Boundary terms in a cluster bound for the spinless t–V model on the tetragonal lattice at n = 2/5

Spinless fermions move on an infinite three-dimensional lattice. The bond vectors, in the lattice basis, are of two types:
  α (in the layers): (1,0,0), (0,1,0), with t = 1, V = 4
  β (between layers): (0,0,1), with t = 0.8, V = 3.2
Each site has six bonds.

  H = Σ_bonds [−t T_ij + V n_i n_j],

with T_ij = c†_i c_j + h.c. and n_i = c†_i c_i. There are n = 2/5 fermions per site, and e is the ground-state energy per site.

Take the cluster 001 010 011 012 021 111, with sites numbered 1 to 6 in that order. Sites are named by position, so 100 is the site at (1,0,0). Which equalities between the means of equivalent operators raise its lower bound on e most, starting from equal weights?

Bounds are rounded outwards (lower ones down, upper ones up). Gaps and percentages come from the printed numbers.

Averaging a ground state over the lattice's symmetries keeps its energy and gives equivalent terms equal means. So if a cluster operator h has the same total coefficient, for each type of term, as one cell of H − μ Σ n_i, then e − 0.4μ = ⟨h⟩, which is at least the lowest level λ of h over all sectors of particle number. Each bound has its own best μ, and a cluster's means refer to a mixture of the lowest states of h with the right density. The cluster has the bonds α 13 35 36, β 23 34. Equal weights give
  h = −(2/3)(T_13 + T_35 + T_36) − 0.4(T_23 + T_34) + (8/3)(n_1 n_3 + n_3 n_5 + n_3 n_6) + 1.6(n_2 n_3 + n_3 n_4) − μ[(1/6)(n_1 + n_2 + n_3 + n_4 + n_5 + n_6)],
and e ≥ −0.9008 at μ ≈ 1.65. The largest sector has 20 states. Some of the means that should agree are (uncertified)
  n_1 0.435, n_2 0.381, n_3 0.332, n_6 0.435.

Upper bounds come from trial states. Uncorrelated sites, filled at random, have energy 1.792. A Hartree–Fock state in a doubled cell (densities that differ by up to 0.75 on equivalent sites) gives e ≤ −0.1783. Separate rods holding 13/18 of the bonds, in matrix-product states of bond dimension 50, give e ≤ 0.1766. A gap is the distance from a lower bound to −0.1783, relative to the energy 1.792 + 0.1783 = 1.9703 gained over the uncorrelated sites.

If operators F and G are equivalent in the lattice, a multiple of F − G may be added to h, and the best one forces ⟨F⟩ = ⟨G⟩. Below, operators are averaged over the permutations generated by (2 4) and (1 5). For the type of operator whose means disagree most, among simple ones on up to three orbitals, imposing just the most violated relation gives
  n_1 − n_3, with mean 0.103: e ≥ −0.8769.
Each step below makes such trials and keeps the best, reoptimizing all coefficients. An arrow is a translation, and ~ another symmetry.
step | F | G | their sites | ⟨F⟩, ⟨G⟩ before | both after | lower bound | its rise as a share of the starting gap
1 | n_1 | n_3 | 001 → 011 | 0.435, 0.332 | 0.406 | −0.8769 | 3.3%
2 | n_6 | n_2 | 111 → 010 | 0.426, 0.378 | 0.395 | −0.8662 | 1.5%
3 | n_3 | n_2 | 011 → 010 | 0.405, 0.395 | 0.400 | −0.8657 | 0.1%

Every step only shifts weight between terms that h already had. Rounded to three decimals, the final certificate, at μ = 2.556, adds to h
  0.537(n_1 − n_3) + 0.269(n_6 − n_2) + 0.095(n_3 − n_2).
With 0, 1, 2, … fermions the lowest levels are about 0.00, −1.888, −1.77, −1.888, −1.82, −1.888, 8.64. The proved minimum gives e ≥ −1.8883 + 2.556 × 0.4 = −0.8659. A separate certificate, not shown, has less rounded coefficients, and its own minimum over all particle numbers gives −0.8657.

Optimizing the weights of H's terms imposes 5 relations and gives −0.8657. Whole families add next to nothing to that. The trials were of T_ij, n_i n_j, n_k T_ij and n_k n_i n_j, alone and in combination.

The gap 0.6874 of the best bound splits among the terms of H by the difference of their uncertified means:
term | coefficient per site | mean in the bound | in the best trial state | part of the gap
T_ij on α bonds | −2 | 0.3637 | 0.1324 | 0.463
n_i n_j on α bonds | 8 | 0.0058 | 0.0142 | 0.067
T_ij on β bonds | −0.8 | 0.2743 | 0.0990 | 0.140
n_i n_j on β bonds | 3.2 | 0.0108 | 0.0162 | 0.017

Result: −0.8657 ≤ e ≤ −0.1783, a gap of 35%. The lower bound comes from the separate certificate for step 3.